14 bosons in a tilted double well with repulsion: bounds from sums of squares

14 bosons share two modes, with hopping 4, energy offset 8 and on-site interaction U = 1. S_z is half the population difference, and a constant is dropped. On the 15 states of S = 7, with [S_x, S_y] = iS_z,
H = S_z² − 8 S_x + 8 S_z.
Bound the lowest eigenvalue E.

Bounds are rounded outwards (lower ones down, upper ones up). Gaps and percentages come from the printed numbers, unless stated otherwise.

A coherent state along the unit vector n has ⟨S_x²⟩ = 45.5 n_x² + 3.5, so ⟨H⟩ = 45.5 n_z² − 56 n_x + 56 n_z + 3.5. At n = (√0.8631, 0, −0.37), E ≤ −63.016. At the unrounded minimum the curvatures of ⟨H⟩/S are 8.612 and 19.83, so harmonic fluctuations would lower its −63.0168 by (√19.83 − √8.612)²/4, to −63.5932 (uncertified). With m the projection on the unrounded best n, the states m = 6 and 5 lie 14.2 and 27.9 above m = 7, and |⟨7|H|5⟩| ≈ 4.12. Mixing m ≥ 5 gives E ≤ −63.6166, m ≥ 3 gives E ≤ −63.6495 and m ≥ −1 gives E ≤ −63.6518.

Berezin–Lieb. H is an integral over coherent-state projectors, which resolve the identity, of a function found by S_x → 8 n_x and S_x² → 8·8.5 n_x² − 4. So E is at least that function's minimum on the sphere. The function is 68 n_z² − 64 n_x + 64 n_z − 4. Adding 34 (n² − 1) and completing squares, E ≥ −4 − 34 − 32²/34 − 32²/102 ≥ −78.157.

Real squares. Adding 0.57 times the Casimir S_x² + S_y² + S_z² = 56 gives H + 31.92 = 0.57 S_x² + 0.57 S_y² + 1.57 S_z² − 8 S_x + 8 S_z. Completing each square, E ≥ −31.92 − 4²/0.57 − 4²/1.57 ≥ −70.182. Equality would need the sharp values S_x ≈ 7.02, S_y = 0 and S_z ≈ −2.55, against ΔS_y ΔS_z ≥ |⟨S_x⟩|/2 ≈ 3.51.

Complex squares are positive too, and bring in the commutators:
A = 0.55 S_x − 0.125 iS_y − 3.5505, A†A = 0.3025 S_x² + 0.015625 S_y² − 3.90555 S_x + 0.06875 S_z + 12.60605025,
B = 1.55 S_z − 0.899 iS_y + 3.9375, B†B = 0.808201 S_y² + 2.4025 S_z² − 1.39345 S_x + 12.20625 S_z + 15.50390625.
With 0.55 times the Casimir,
H + 30.8 = 0.55 S_x² + 0.55 S_y² + 1.55 S_z² − 8 S_x + 8 S_z = A†A/0.55 + B†B/1.55 + r S_y² − 3.5505²/0.55 − 3.9375²/1.55,
where r = 0.55 − 0.125²/0.55 − 0.899²/1.55 ≈ 0.00017 > 0. So E ≥ −30.8 − 3.5505²/0.55 − 3.9375²/1.55 ≥ −63.723.

Diagonalization gives E ≤ −63.651830, which is about 0.635 below the best coherent state's −63.0168. Gaps are shares of that 0.635. The ground state's unrounded moments give ⟨A†A/0.55⟩ ≈ 0.058, ⟨B†B/1.55⟩ ≈ 0.012 and ⟨r S_y²⟩ ≈ 0.00091. The harmonic estimate is too high by 9.2%. The best sums of squares of polynomials of degree d in the spin give these bounds, beside the (uncertified) moments of their dual solutions. Each row has its own certificate, which isn't printed, so d = 1 can beat the rounded squares above.
d | operators | E ≥ | gap | ⟨S_x²⟩ | ⟨S_y²⟩ | ⟨S_z²⟩ | ⟨S_x⟩ | ⟨S_z⟩ | time
1 | 4 | −63.721601 | 11% | 42.09 | 5.58 | 8.33 | 6.47 | −2.54 | 20 ms
2 | 9 | −63.651831 | 0.00016% | 42.25 | 5.31 | 8.45 | 6.47 | −2.54 | 50 ms
exact | – | −63.651831 | – | 42.25 | 5.31 | 8.45 | 6.47 | −2.54 | –

For other spins, with the linear terms multiplied by S/7, the energy, that scale and each method's gap are below. The row S = 7 uses the figures above, and the others unrounded ones.
S | E ≤ | scale | Berezin–Lieb | real squares | d = 1 | d = 2
7/2 | −15.304 | 0.300 | 2505% | 1070% | 23% | ≤0.01%
7 | −63.651 | 0.635 | 2284% | 1028% | 11% | 0.00016%
14 | −259.432 | 1.30 | 2186% | 1012% | 5.4% | ≤0.01%
28 | −1047.337 | 2.64 | 2141% | 1005% | 2.6% | ≤0.01%